Casimir bounds for Cu₈ as a gyroelongated triangular bipyramid

All 8 sites are Cu²⁺ (s = 1/2). H = Σ J Sᵢ·Sⱼ over 18 bonds (model values, cm⁻¹):
J = 40 on the path 1–2–…–6, 1–3, 1–4, 1–5, 1–7, 2–5, 2–6, 2–7, 3–6, 3–7, 4–6, 4–8, 5–8, 6–8
Bound E₀, the lowest of its 256 energies, by splitting H into solvable pieces.

Bounds are rounded outwards (lower ones down, upper ones up). Gaps, the slack and its shares come from the printed numbers.

If H is a sum of pieces, E₀ is at least the sum of their lowest eigenvalues. S(A) sums the spins on the sites A, so S(A)² = Σ s(s+1) + 2Σ Sᵢ·Sⱼ. Two such spins of sizes a and b, coupled to c (written a ⊗ b → c), have S(A)·S(B) = [c(c+1) − a(a+1) − b(b+1)]/2. Images are under the 12 symmetries generated by (1 2)(4 6), (2 3)(4 5) and (1 5)(2 4)(3 6)(7 8).

Minimizing each bond, E₀ ≥ −18×40×(1/2)×(1/2 + 1) = −540. That would need S₁·S(2,3,4,5,7) = −5×0.75 = −3.75, below its minimum −1.75.

A star is a site with some of its neighbours. A linear program shares the couplings among stars:
  20 S₁·S(2,3,4,5,7) ≥ −20×(1/2)×(5/2 + 1) = −35 [6 images]
  20 S₇·S(1,2,3) ≥ −20×(1/2)×(3/2 + 1) = −25; likewise S₈·S(4,5,6)
Pairs in several pieces get their full J: 2×20 = 40 on 1–2, 1–4, 1–7 (and pairs equivalent by symmetry). So E₀ ≥ −6×35 − 2×25 = −260. No weights do better: ⟨Sᵢ·Sⱼ⟩ = −0.25 on 1–2, 1–3, 2–3, 4–5, 4–6, 5–6; −5/12 on 1–4, 1–5, 1–7, 2–5, 2–6, 2–7, 3–4, 3–6, 3–7, 4–8, 5–8, 6–8 obeys all such inequalities at this energy. But it makes S(1,2,3,7)² = 3 + 2×(−3×0.25 − 3×5/12) = −1, below its minimum 0.

Adding triangles and tetrahedra:
  10 S(1,2,5)² ≥ 10×(1/2)×(3/2) = 7.5; likewise S(1,3,4)², S(1,4,5)², S(2,3,6)², S(2,5,6)² and S(3,4,6)²
  10 S(1,2,7)² ≥ 10×(1/2)×(3/2) = 7.5; likewise S(1,3,7)², S(2,3,7)², S(4,5,8)², S(4,6,8)² and S(5,6,8)²
Pairs in several pieces get their full J: 2×20 = 40 on 1–2, 1–4, 1–7 (and pairs equivalent by symmetry). Subtract the squares' s(s+1) terms, 360×0.75 = 270. So E₀ ≥ 6×7.5 + 6×7.5 − 270 = −180. Bicliques such as S(1,6)·S(2,3,4,5) gain nothing.

S(A)², S(B)² and S(A)·S(B) commute, so mixed pieces are solvable too, bonded or not:
  13.2 S₁·S(2,3,4,5,7) + 2.2 S(2,3,4,5,7)² is least at 1/2 ⊗ 3/2 → 1: 13.2×(−1.25) + 2.2×3.75 = −8.25 [6 images]
  2.4 S₁·S(4,5,7) + 0.4 S(4,5,7)² is least at 1/2 ⊗ 3/2 → 1: 2.4×(−1.25) + 0.4×3.75 = −1.5 [6 images]
  11.2 S₇·S(1,2,3) + 1.8 S(1,2,3)² is least at 1/2 ⊗ 3/2 → 1: 11.2×(−1.25) + 1.8×3.75 = −7.25 [2 images]
  −1.6 S₇·S(4,5,6) + 0.2 S(4,5,6)² is least at 1/2 ⊗ 3/2 → 2: −1.6×0.75 + 0.2×3.75 = −0.45 [2 images]
  −8.8 S₁·S(6,8) + 2.2 S(6,8)² is least at 1/2 ⊗ 1 → 3/2: −8.8×0.5 + 2.2×2 = 0 [6 images]
Pairs in several pieces get their full J: 2×13.2 + 2×4.4 + 3.6 + 0.8 + 0.4 = 40 on 1–2; 2×13.2 + 2×4.4 + 2×2.4 = 40 on 1–4; 4×4.4 − 2×8.8 = 0 on 1–6; 13.2 + 11.2 + 3×4.4 + 2.4 = 40 on 1–7; 2×4.4 + 2×0.8 − 1.6 − 8.8 = 0 on 1–8 (and pairs equivalent by symmetry). Subtract the squares' s(s+1) terms, 111.6×0.75 = 83.7. So E₀ ≥ −6×8.25 − 6×1.5 − 2×7.25 − 2×0.45 − 83.7 = −157.6.

Any state's mean energy bounds E₀ from above. A collinear state with 2, 3, 4, 5 down frustrates 1–7, 2–3, 2–5, 3–4, 4–5, 6–8 and gives −12×10 + 6×10 = −60. In a coupled state Sᵢ acts as gᵢS(A) (projection theorem), with g = 1 at first. Joining A to B adds the energy K times the product S(A)·S(B), where K = Σ J gᵢgⱼ over the bonds between them:
  Align S(1,6) to 1: g = 1/2.
  Align S(2,3) to 1: g = 1/2, inner bonds 40×0.25 = 10.
  Align S(4,5) to 1: g = 1/2, inner bonds 40×0.25 = 10.
  S(4,5) with S₈, 1 ⊗ 1/2 → 1/2: product (0.75 − 2 − 0.75)/2 = −1, K = 2×40×(1/2) = 40, energy −40; g scales by (2 − 1)/0.75 = 4/3 and −1/3.
  S(2,3) with S₇, 1 ⊗ 1/2 → 1/2: product (0.75 − 2 − 0.75)/2 = −1, K = 2×40×(1/2) = 40, energy −40; g scales by (2 − 1)/0.75 = 4/3 and −1/3.
  S(1,6) with S(2,3,7), 1 ⊗ 1/2 → 1/2: product (0.75 − 2 − 0.75)/2 = −1, K = 4×40×(1/2)×(2/3) + 40×(−1/3)×(1/2) = 140/3, energy −140/3; g scales by (2 − 1)/0.75 = 4/3 and −1/3.
  S(1,2,3,6,7) with S(4,5,8), 1/2 ⊗ 1/2 → 0: product (0 − 0.75 − 0.75)/2 = −0.75, K = 4×40×(2/3)×(2/3) + 2×40×(−2/9)×(2/3) + 40×(−1/3)×(2/3) = 1360/27, energy −340/9.
So E₀ ≤ 2×10 − 2×40 − 140/3 − 340/9 = −1300/9, with S = 0.

method | certified E₀ | relative gap to −154.85
18 bonds | ≥ −540.00 | 249%
+ 164 stars | ≥ −260.00 | 68%
+ 16 triangles and tetrahedra | ≥ −180.00 | 16%
+ 48 bicliques | ≥ −180.00 | 16%
22 pieces as above | ≥ −157.60 | 1.8%
best mixed pieces found (<0.1 s) | ≥ −157.40 | 1.6%
SDP, ⟨O†O⟩ ≥ 0 for O linear in the spins (6 moments, <0.1 s) | ≥ −225.01 | 45%
SDP, O quadratic (34 moments, <0.1 s) | ≥ −154.99 | 0.090%
collinear | ≤ −60.00 | 61%
coupled | ≤ −144.44 | 6.7%
diagonalization (blocks ≤ 28, <0.1 s) | −154.86 to −154.85 | 0

Uncertified ⟨Sᵢ·Sⱼ⟩, averaged over images, in the ground state (coupled state in brackets): 0.018 (−0.139) on 1–2, −0.326 (−0.185) on 1–4, −0.337 (−0.278) on 1–7. The last split's slack, −154.85 + 157.6 = 2.75, divides among its pieces by how far their means in that state (from unrounded correlations) exceed their minima:
piece | mean | minimum | share with images
2.4 S₁·S(4,5,7) + 0.4 S(4,5,7)² | −1.26 | −1.5 | 52%
−1.6 S₇·S(4,5,6) + 0.2 S(4,5,6)² | −0.12 | −0.45 | 24%
11.2 S₇·S(1,2,3) + 1.8 S(1,2,3)² | −7.095 | −7.25 | 11%
13.2 S₁·S(2,3,4,5,7) + 2.2 S(2,3,4,5,7)² | −8.221 | −8.25 | 6%
−8.8 S₁·S(6,8) + 2.2 S(6,8)² | 0.029 | 0 | 6%
Rounding makes the shares total 99%.

Diagonalization finds S = 0 for the ground state. It puts other total spins, led by 1, above −124.73, so at least 30.12 cm⁻¹ higher.